The hyperfine ground state of an organic radical with 21 nuclei

A spin 1/2, S₁, has H = Σ A S₁·I (model values, MHz) with 4 × ¹H (I = 1/2, A = 8), 1 × ²H (I = 1, A = 6), 6 × ¹H (I = 1/2, A = −3), 9 × ¹H (I = 1/2, A = −10) and 1 × ³¹P (I = 1/2, A = −12). Bound the lowest energy E₀.

Bounds are rounded outwards (lower ones down, upper ones up), term by term in the sums for δ. Errors come from the printed bounds.

E₀ is at least the sum of the minima of H's parts, and for spins a ≤ b a dot product lies between −a(b+1) and ab. Nucleus by nucleus, E₀ ≥ −4×8×(1/2)×(1/2 + 1) − 6×(1/2)×(1 + 1) − 6×3×(1/2)×(1/2) − 9×10×(1/2)×(1/2) − 12×(1/2)×(1/2) = −60.

Call the groups' total spins S₂ to S₆. A star of bonds has no sign problem, so by Perron–Frobenius the ground state has each at its largest size, K = 4×1/2 = 2 for S₂, 1 for S₃, 6×1/2 = 3 for S₄, 9×1/2 = 9/2 for S₅ and 1/2 for S₆. Lieb–Mattis gives its total spin, S = |2 + 1 − 3 − 9/2 − 1/2 − 1/2| = 11/2. The collinear state gives E₀ ≤ −(1/2)×(8×2 + 6×1 + 3×3 + 10×9/2 + 12×1/2) = −41, and group by group E₀ ≥ −8×(1/2)×(2 + 1) − 6×(1/2)×(1 + 1) − 3×(1/2)×3 − 10×(1/2)×(9/2) − 12×(1/2)×(1/2) = −48.

Slice the couplings into nested layers, each with one coupling to a sum of spins S(…):
  2 S₁·S₂ ≥ −2×(1/2)×(2 + 1) = −3
  6 S₁·S(2,3) ≥ −6×(1/2)×(3 + 1) = −12
  −3 S₁·S₄ ≥ −3×(1/2)×3 = −4.5
  −10 S₁·S₅ ≥ −10×(1/2)×(9/2) = −22.5
  −12 S₁·S₆ ≥ −12×(1/2)×(1/2) = −3
So E₀ ≥ −45.

The negative couplings give at least −30, and the positive ones can be treated better. For spin 1/2 and A > 0 the ground state has every group up and the central spin down, mixed with single flip-flops. Its energy is −ΣAK/2 − δ, where the secular equation reads δ = Σ A²K/(2ΣAK + 2δ − A). Here 2ΣAK = 44 and A²K = 8²×2 = 128, 6²×1 = 36. The right side falls with δ, so upper and lower bounds alternate, starting from half the largest A:
  δ ≤ 4 gives δ ≥ 128/44 + 36/46 ≥ 2.909 + 0.782 = 3.691
  δ ≥ 3.691 gives δ ≤ 128/43.382 + 36/45.382 ≤ 2.951 + 0.794 = 3.745
  δ ≤ 3.745 gives δ ≥ 128/43.49 + 36/45.49 ≥ 2.9432 + 0.7913 = 3.7345
  δ ≥ 3.7345 gives δ ≤ 128/43.469 + 36/45.469 ≤ 2.9447 + 0.7918 = 3.7365
So E₀ ≥ −30 − (44/4 + 3.7365) = −44.7365.

From above, couple spins of sizes a and b to c (a ⊗ b → c), step by step. In a coupled state Sᵢ acts as gᵢS(X) (projection theorem), with g = 1 at first. Joining X to Y adds the energy G times the product S(X)·S(Y), where G = Σ A gᵢgⱼ over the bonds between them:
  Align S(1,5,6) to 11/2: g = 1/11 for spin 1/2 and 9/11 for spin 9/2, inner bonds −10×2.25 − 12×0.25 = −25.5.
  Align S(2,3) to 3: g = 1/3 for spin 1 and 2/3 for spin 2.
  S(1,5,6) with S(2,3), 11/2 ⊗ 3 → 5/2: product (8.75 − 35.75 − 12)/2 = −19.5, G = 8×(1/11)×(2/3) + 6×(1/11)×(1/3) = 2/3, energy −13; g scales by (35.75 − 19.5)/8.75 = 13/7 and −6/7.
  S(1,2,3,5,6) with S₄, 5/2 ⊗ 3 → 11/2: product (35.75 − 8.75 − 12)/2 = 7.5, G = −3×(13/77) = −39/77, energy −585/154.
So E₀ ≤ −25.5 − 13 − 585/154 = −3257/77, with S = 11/2.

Diagonalizing 181 states certifies −43.057 ≤ E₀ ≤ −43.056 MHz. Measured from the upper end, and relative to the 2.056 that it gains below the collinear state, the errors are 824% for nuclei, 240% for groups, 95% for layers, 82% for δ and 37% for the coupled state. At total Sᶻ = 11/2, ⟨Sᶻ⟩ ≈ 0.432 for S₁, −1.659 for S₂, −0.834 for S₃, 2.925 for S₄, 4.176 for S₅ and 0.460 for S₆.